Pairing of 22 active spin-½ atoms in shells of a 2:1 prolate trap: quasi-spin bounds

Above one frozen level, the model keeps four levels at ε = 0, 1, 2, 3 (in model units), with room for Ω = 1, 3, 3, 6 time-reversed pairs. All 22 spin-½ atoms are paired (seniority 0). With p_j pairs in level j, and S₊ = Σ S_j₊ creating a pair in any state,
H = 2 p₂ + 4 p₃ + 6 p₄ − G S₊S₋, G = 0.6.
Bound the lowest energy E in this sector.

Bounds are rounded outwards (lower ones down, upper ones up), and the terms that go into them to the safe side. Gaps come from the printed numbers, unless stated otherwise.

The levels are quasi-spins 1/2, 3/2, 3/2, 3, with S_j₊S_j₋ = p_j(Ω_j − p_j + 1). The Fermi sea p = (1, 3, 3, 4) gives E ≤ 42 − 0.6·(1·1 + 3·1 + 3·1 + 4·3) = 30.6. The total quasi-spin is ≤ 13/2, so its Casimir gives S₊S₋ ≤ 11·3 = 33 and E ≥ 42 − 0.6·33 = 22.2. The state φ that attains 33 fills each level to 11/13, and has energy (11/13)·54 − 19.8 ≤ 25.90.

Hole pairs as bosons. The full levels have Σ 2ε_jΩ_j = 54, and S₊S₋ = S₋S₊ + 9. Since Ω_j − p_j ≥ S_j₋S_j₊/Ω_j, Cauchy–Schwarz shows that each of the 2 missing pairs takes away at most z, for any z > 6 with G Σ Ω_j/(z − 2ε_j) ≤ 1. At z = 12.387 that sum is 0.6·(1/12.387 + 3/10.387 + 3/8.387 + 6/6.387) < 1, so E ≥ 54 − 5.4 − 2·12.387 ≥ 23.82.

Schur complement. The state φ draws 11 of 13 places without replacement, so its energy variance is (11·2/12)·[276/13 − (54/13)²] ≤ 7.29. Orthogonal to φ the quasi-spin is ≤ 11/2, so S₊S₋ ≤ 10·2 and H ≥ 42 − 0.6·20 = 30. With φ's energy rounded down, the lower root of (25.892 − E)(30 − E) = 7.29 gives E ≥ 24.55.

Two-level pieces. Write H as a sum of three pieces, each with one step of the spectrum and a share of G, so that E is at least the sum of their minima. With q pairs above level k, a piece is tridiagonal in q, for two quasi-spins that Perron–Frobenius makes maximal.
k | piece | quasi-spins | q | lowest ≥
1 | 2 q − 0.042 S₊S₋ | 1/2, 6 | 10 to 11 | 18.681
2 | 2 q − 0.234 S₊S₋ | 2, 9/2 | 7 to 9 | 7.103
3 | 2 q − 0.324 S₊S₋ | 7/2, 3 | 4 to 6 | −0.968
Piece 1 has diagonal (18.698, 21.076) and off-diagonal −0.042·(√22). Shifted by −18.681, its pivots are 0.0170, 0.11 > 0.
Piece 2 has diagonal (8.15, 10.852, 14.49) and off-diagonal −0.234·(8, √54). Shifted by −7.103, its pivots are 1.05, 0.402, 0.030 > 0.
Piece 3 has diagonal (1.844, 2.872, 5.196) and off-diagonal −0.324·(√70, √72). Shifted by 0.968, its pivots are 2.81, 1.23, 0.0030 > 0.
Summing all three, E ≥ 24.816.

Barta. No off-diagonal element of H is positive, so E is at least the least local energy Hψ/ψ of any ψ > 0. With the amplitude Π x_j^p_j on each placement of the 11 pairs, Hψ/ψ = Σ 2ε_j p_j − G[11 + (Σ p_j/x_j)(Σ (Ω_j − p_j) x_j)]. For x = 1, 0.837, 0.676, 0.515, the five lowest of the 9 fillings p and the highest are
(1, 3, 3, 4): 42 − 0.6·(11 + 16.7891·1.03) ≥ 25.024
(1, 3, 1, 6): 46 − 0.6·(11 + 17.7141·1.352) ≥ 25.030
(0, 2, 3, 6): 52 − 0.6·(11 + 18.4779·1.837) ≥ 25.033
(1, 1, 3, 6): 50 − 0.6·(11 + 18.2831·1.674) ≥ 25.036
(1, 2, 2, 6): 48 − 0.6·(11 + 17.9986·1.513) ≥ 25.060
(0, 3, 3, 5): 48 − 0.6·(11 + 17.7309·1.515) ≥ 25.282
So E ≥ 25.024.

The projected BCS state (S₁₊ + 0.83 S₂₊ + 0.67 S₃₊ + 0.51 S₄₊)¹¹|0⟩/11! has a squared norm of about 0.00513, the t¹¹ coefficient of (1 + t) (1 + 0.6889 t)³ (1 + 0.4489 t)³ (1 + 0.2601 t)⁶. It has ⟨p⟩ ≈ 0.939, 2.74, 2.61, 4.71 and, from unrounded values, Σ 2ε_j⟨p_j⟩ ≤ 44.19401 and ⟨S₊S₋⟩ ≥ 31.85948, so E ≤ 44.19401 − 0.6·31.85948 ≤ 25.0784. Barta's least and greatest local energies Hψ/ψ for a converged ψ > 0 (9 components, 10 ms) give 25.0780 ≤ E ≤ 25.0781, with ⟨p⟩ ≈ 0.940, 2.74, 2.61, 4.71. That upper bound is a gain of 5.5219 on the sea, of which this projected state misses 0.0054%.

The column G = 0.6 gives the gap from each lower bound above to 25.0781, as a share of that gain. The other two use their own gains, and retuned, unrounded bounds.
method | G = 0.15 | G = 0.6 | G = 2.4 | time
Casimir | 281% | 52% | 12% | <1 ms
bosons | 62% | 23% | 12% | 70 ms
Schur | 284% | 9.6% | 0.12% | <1 ms
two-level pieces | 33% | 4.7% | 0.35% | 30 ms
Barta | 7.9% | 0.98% | 0.059% | 10 ms